Bose–Hubbard model on the Kekulé honeycomb lattice at filling 2

Each site of the infinite Kekulé honeycomb lattice (disjoint hexagons, joined by link bonds) holds any number of bosons, n = b†b. A site has 2 hexagon bonds and 1 link bond.
H = −Σ_hexagon K_ij − 0.1 Σ_link K_ij + Σ u_i, with K_ij = b_i†b_j + h.c. and u = 5n(n − 1).
Bound e, the lowest energy per site at mean density ⟨n⟩ = 2.

Bounds and percentage ranges are rounded outwards (lower ends down, upper ends up). Gaps and other percentages come from the printed numbers.

Anderson's bound writes H as a sum of overlapping cluster Hamiltonians h, each at least its lowest level. A chemical potential handles the density: replacing u by v = u − 11n shifts e by −22. Each h conserves N = Σ n, so small N can be diagonalized (levels at or near the minimum are rounded down, to certified floors). For the tail of large N, h is bounded by a sum of one-site floors, since ±K_ij ≤ n_i + n_j.
A hexagon bond has h = −K₁₂ + (10/21)(v₁ + v₂). On |2, 2⟩, |3, 1⟩, |4, 0⟩ (symmetrized) it is [−80/7, −2√3, 0; −2√3, −20/3, −2; 0, −2, 160/21]. For N = 0…4 the lowest levels are 0, −6.238, −11.205, −13.207, −13.2933. For whole n the floor is (50/21)n² − (181/21)n ≥ 3n − 96/7 on each end, so h ≥ 3N − 192/7, which is at least −12.4286 from N = 5 on.
A link bond has 0.1 times the h of a hexagon bond.
So e ≥ 22 − 13.2933 + 1/2 × (−1.3294) ≥ 8.042.

Trial states bound e from above. The best Gutzwiller product of one-site states that was found has probabilities P(0), P(1), … ≈ 0.002, 0.151, 0.697, 0.145, 0.005, <0.001, … with |⟨b⟩| = 1.08. From its unrounded amplitudes, on-site energy 11.6125 and hopping −2.4476 give e ≤ 9.165. Products of clusters of 2 sites, holding 1/2 of the hexagon bonds, give 9.034. Those of 4 sites, holding 2/3 of the hexagon bonds and 1/6 of the link bonds, give 8.972.

In the table, a cluster's bonds first have equal weights within a class, each with its share of its ends. Then each u, n and bond gets its own weight. The chemical potential is optimized for every entry. Sectors up to the listed N are certified one by one, on symmetric states, which hold the lowest level by Perron–Frobenius. A star is all the bonds at one site. A double star is a bond and every bond that touches it. An asterisk means that the tail's floor is reached, so a higher N could do better. Gaps from the reweighted bounds to 8.972 are relative to T = 2.48, the size of the hopping energy in the cluster product.
clusters | sites | N ≤ | states in the largest sector | e ≥ (equal) | e ≥ (reweighted) | gap | seconds
bonds | 2, 2 | 24 | 13 | 8.042 | 8.042 | 38% | 0.1
stars | 4 | 24 | 1547 | 8.486 | 8.543* | 17% | 2
double stars | 6, 6 | 26 | 85008 | 8.542 | 8.660* | 13% | 100
hexagons | 6, 6 | 17 | 4389 | 8.562 | 8.670 | 12% | 0.9

Once averaged over the lattice's symmetries, a state has the same ⟨n⟩, ⟨u⟩ and ⟨K⟩ throughout each class, and reweighting exploits that. The optimum of the equally weighted hexagons has these uncertified averages:
part | averages | its best share of the class's u or K
α: 6 sites of degree 2 | ⟨n⟩ = 1.99, ⟨u⟩ = 11.165 | 0.90
6 hexagon bonds α–α | ⟨K⟩ = 2.46 | 0.95
β: 6 sites of degree 2 | ⟨n⟩ = 2.00, ⟨u⟩ = 11.099 | 0.10
3 hexagon bonds β–β | ⟨K⟩ = 2.84 | 0.05
3 link bonds β–β | ⟨K⟩ = 0.98 | 1.00
After reweighting, ⟨u⟩ = 11.253 on sites, ⟨K⟩ = 2.46 on hexagon bonds and ⟨K⟩ = 2.46 on link bonds. Leaving the weights of n, of u or of the bonds unoptimized gives 8.600, 8.573 or 8.563. With all weights free, also making equivalent sites agree on every P(n) up to n = 5 adds nothing visible. Thus 8.670 ≤ e ≤ 8.972, and the Gutzwiller bound is too high by 7.7% to 20% of T.

With the hopping scaled by s, using reweighted hexagons:
s | e ≥ | Gutzwiller e ≤ | its largest |⟨b⟩|
1/4 | 9.917 | 10.000 | 0
1/2 | 9.668 | 9.998 | 0.33
3/4 | 9.249 | 9.707 | 0.93
5/4 | 7.975 | 8.507 | 1.15
3/2 | 7.207 | 7.780 | 1.20
2 | 5.543 | 6.199 | 1.25
As e is concave in s, the true hopping energy at s = 1 is at least (5.543 − 8.972)/1 = −3.429 and at most (8.972 − 9.668)/0.5 = −1.392.